Sobolev-type inequalities for a quartic potential on the line

(a) A particle on the line has H = −d²/dx² + V with V = x⁴/2 + x² + |x|/2 (ħ²/2m = 1). E₀ is its lowest energy. Bound E₀ from below by integrals over the classically allowed region.
(b) As in (a), with V = 2x⁴ + x² + |x|/2.
(c) As in (a), with V = 9x⁴ + x² + |x|/2.

Bounds are rounded outwards (lower ones down, upper ones up), and integrals are rounded up. Gaps and percentages come from the rounded numbers as printed.

(a) The ground state has no node, so work among even states. By symmetry all formulas are written for x > 0.

On the line, a well −v binds with energy at most κ², where κ^(2p − 1) = Cₚ∫vᵖ, C₁ = 1/2, C₂ = 3/16 and C₃ = 5/36 (Keller's sharp form of Sobolev's inequality). V increases, so with μ = V(R) it is at least μ − v, where v = μ − V on |x| < R and 0 elsewhere.

With x = Rs, μ − V = a(1 − s⁴) + b(1 − s²) + k(1 − s), where a = R⁴/2, b = R² and k = R/2. With Iₚ = ∫vᵖ over (0, R), E₀ ≥ μ − (2CₚIₚ)^(2/(2p − 1)).

I₁ = R(4a/5 + 2b/3 + k/2) = 2R⁵/5 + 2R³/3 + R²/4. At R = 0.8, with each term rounded up, that is at most 0.1311 + 0.3414 + 0.16 = 0.6325, so E₀ ≥ (1/2)·0.8⁴ + 0.8² + (1/2)·0.8 − (0.6325)² > 0.8447.

I₂ = R(32a²/45 + 128ab/105 + 14ak/15 + 8b²/15 + 5bk/6 + k²/3) = 8R⁹/45 + 64R⁷/105 + 7R⁶/30 + 8R⁵/15 + 5R⁴/12 + R³/12. At R = 1.2, with each term rounded up, that is at most 0.918 + 2.185 + 0.697 + 1.328 + 0.864 + 0.144 = 6.136, so E₀ ≥ (1/2)·1.2⁴ + 1.2² + (1/2)·1.2 − ((3/8)·6.136)^(2/3) > 1.3338.

I₃ = R(128a³/195 + 1984a²b/1155 + 4a²k/3 + 32ab²/21 + 337abk/140 + 34ak²/35 + 16b³/35 + 11b²k/10 + 9bk²/10 + k³/4) = 16R¹³/195 + 496R¹¹/1155 + R¹⁰/6 + 16R⁹/21 + 337R⁸/560 + 81R⁷/140 + 11R⁶/20 + 9R⁵/40 + R⁴/32. At R = 1.5, with each term rounded up, that is at most 16 + 37.2 + 9.7 + 29.3 + 15.5 + 9.9 + 6.3 + 1.8 + 0.2 = 125.9, so E₀ ≥ (1/2)·1.5⁴ + 1.5² + (1/2)·1.5 − ((5/18)·125.9)^(2/5) > 1.3865.

Upper bound. The mean energy of any trial state is at least E₀. The state ψ = e^(−a²x²/2) has ⟨xⁿ⁺²⟩/⟨xⁿ⟩ = (n + 1)/(2a²) and ⟨x⟩ = 1/(√π·a), and kinetic energy a²/2. So ⟨H⟩ = a²/2 + 3/(8a⁴) + 1/(2a²) + 1/(2√π·a), which has a minimum near a = 1.24, and a = 5/4 gives E₀ ≤ 25/32 + 96/625 + 8/25 + 2/(5√π) < 1.4806.

So 1.3865 ≤ E₀ ≤ 1.4806, a gap of 6.4% of the zero-point energy. Numerically (uncertified) E₀ ≈ 1.47692. On the same scale the lower bounds 0.8447, 1.3338 and 1.3865 miss it by 43%, 9.7% and 6.1%, and the upper by 0.25%.

(b) With x = Rs, μ − V = a(1 − s⁴) + b(1 − s²) + k(1 − s), where a = 2R⁴, b = R² and k = R/2.

I₁ = R(4a/5 + 2b/3 + k/2) = 8R⁵/5 + 2R³/3 + R²/4. At R = 0.7, with each term rounded up, that is at most 0.269 + 0.2287 + 0.1225 = 0.6202, so E₀ ≥ 2·0.7⁴ + 0.7² + (1/2)·0.7 − (0.6202)² > 0.935.

I₂ = R(32a²/45 + 128ab/105 + 14ak/15 + 8b²/15 + 5bk/6 + k²/3) = 128R⁹/45 + 256R⁷/105 + 14R⁶/15 + 8R⁵/15 + 5R⁴/12 + R³/12. At R = 1, with each term rounded up, that is at most 2.845 + 2.439 + 0.934 + 0.534 + 0.417 + 0.084 = 7.253, so E₀ ≥ 2 + 1 + 1/2 − ((3/8)·7.253)^(2/3) > 1.551.

I₃ = R(128a³/195 + 1984a²b/1155 + 4a²k/3 + 32ab²/21 + 337abk/140 + 34ak²/35 + 16b³/35 + 11b²k/10 + 9bk²/10 + k³/4) = 1024R¹³/195 + 7936R¹¹/1155 + 8R¹⁰/3 + 64R⁹/21 + 337R⁸/140 + 33R⁷/35 + 11R⁶/20 + 9R⁵/40 + R⁴/32. At R = 1.2, with each term rounded up, that is at most 56.2 + 51.1 + 16.6 + 15.8 + 10.4 + 3.4 + 1.7 + 0.6 + 0.1 = 155.9, so E₀ ≥ 2·1.2⁴ + 1.2² + (1/2)·1.2 − ((5/18)·155.9)^(2/5) > 1.672.

Upper bound. The state ψ = e^(−a²x²/2) has ⟨xⁿ⁺²⟩/⟨xⁿ⟩ = (n + 1)/(2a²) and ⟨x⟩ = 1/(√π·a), and kinetic energy a²/2. So ⟨H⟩ = a²/2 + 3/(2a⁴) + 1/(2a²) + 1/(2√π·a), which has a minimum near a = 1.44, and a = 7/5 gives E₀ ≤ 49/50 + 1875/4802 + 25/98 + 5/(14√π) < 1.828.

So 1.672 ≤ E₀ ≤ 1.828, a gap of 8.6% of the zero-point energy. Numerically (uncertified) E₀ ≈ 1.8099. On the same scale the lower bounds 0.935, 1.551 and 1.672 miss it by 48%, 14% and 7.6%, and the upper by 1.0%.

(c) With x = Rs, μ − V = a(1 − s⁴) + b(1 − s²) + k(1 − s), where a = 9R⁴, b = R² and k = R/2.

I₁ = R(4a/5 + 2b/3 + k/2) = 36R⁵/5 + 2R³/3 + R²/4. At R = 0.6, with each term rounded up, that is at most 0.5599 + 0.144 + 0.09 = 0.7939, so E₀ ≥ 9·0.6⁴ + 0.6² + (1/2)·0.6 − (0.7939)² > 1.196.

I₂ = R(32a²/45 + 128ab/105 + 14ak/15 + 8b²/15 + 5bk/6 + k²/3) = 288R⁹/5 + 384R⁷/35 + 21R⁶/5 + 8R⁵/15 + 5R⁴/12 + R³/12. At R = 6/7, with each term rounded up, that is at most 14.39 + 3.73 + 1.67 + 0.25 + 0.23 + 0.06 = 20.33, so E₀ ≥ 9(6/7)⁴ + (6/7)² + (1/2)(6/7) − ((3/8)·20.33)^(2/3) > 2.147.

I₃ = R(128a³/195 + 1984a²b/1155 + 4a²k/3 + 32ab²/21 + 337abk/140 + 34ak²/35 + 16b³/35 + 11b²k/10 + 9bk²/10 + k³/4) = 31104R¹³/65 + 53568R¹¹/385 + 54R¹⁰ + 96R⁹/7 + 3033R⁸/280 + 37R⁷/14 + 11R⁶/20 + 9R⁵/40 + R⁴/32. At R = 1, with each term rounded up, that is at most 478.6 + 139.2 + 54 + 13.8 + 10.9 + 2.7 + 0.6 + 0.3 + 0.1 = 700.2, so E₀ ≥ 9 + 1 + 1/2 − ((5/18)·700.2)^(2/5) > 2.266.

Upper bound. The state ψ = e^(−a²x²/2) has ⟨xⁿ⁺²⟩/⟨xⁿ⟩ = (n + 1)/(2a²) and ⟨x⟩ = 1/(√π·a), and kinetic energy a²/2. So ⟨H⟩ = a²/2 + 27/(4a⁴) + 1/(2a²) + 1/(2√π·a), which has a minimum near a = 1.78, and a = 7/4 gives E₀ ≤ 49/32 + 1728/2401 + 8/49 + 2/(7√π) < 2.576.

So 2.266 ≤ E₀ ≤ 2.576, a gap of 12% of the zero-point energy. Numerically (uncertified) E₀ ≈ 2.5402. On the same scale the lower bounds 1.196, 2.147 and 2.266 miss it by 53%, 15% and 11%, and the upper by 1.4%.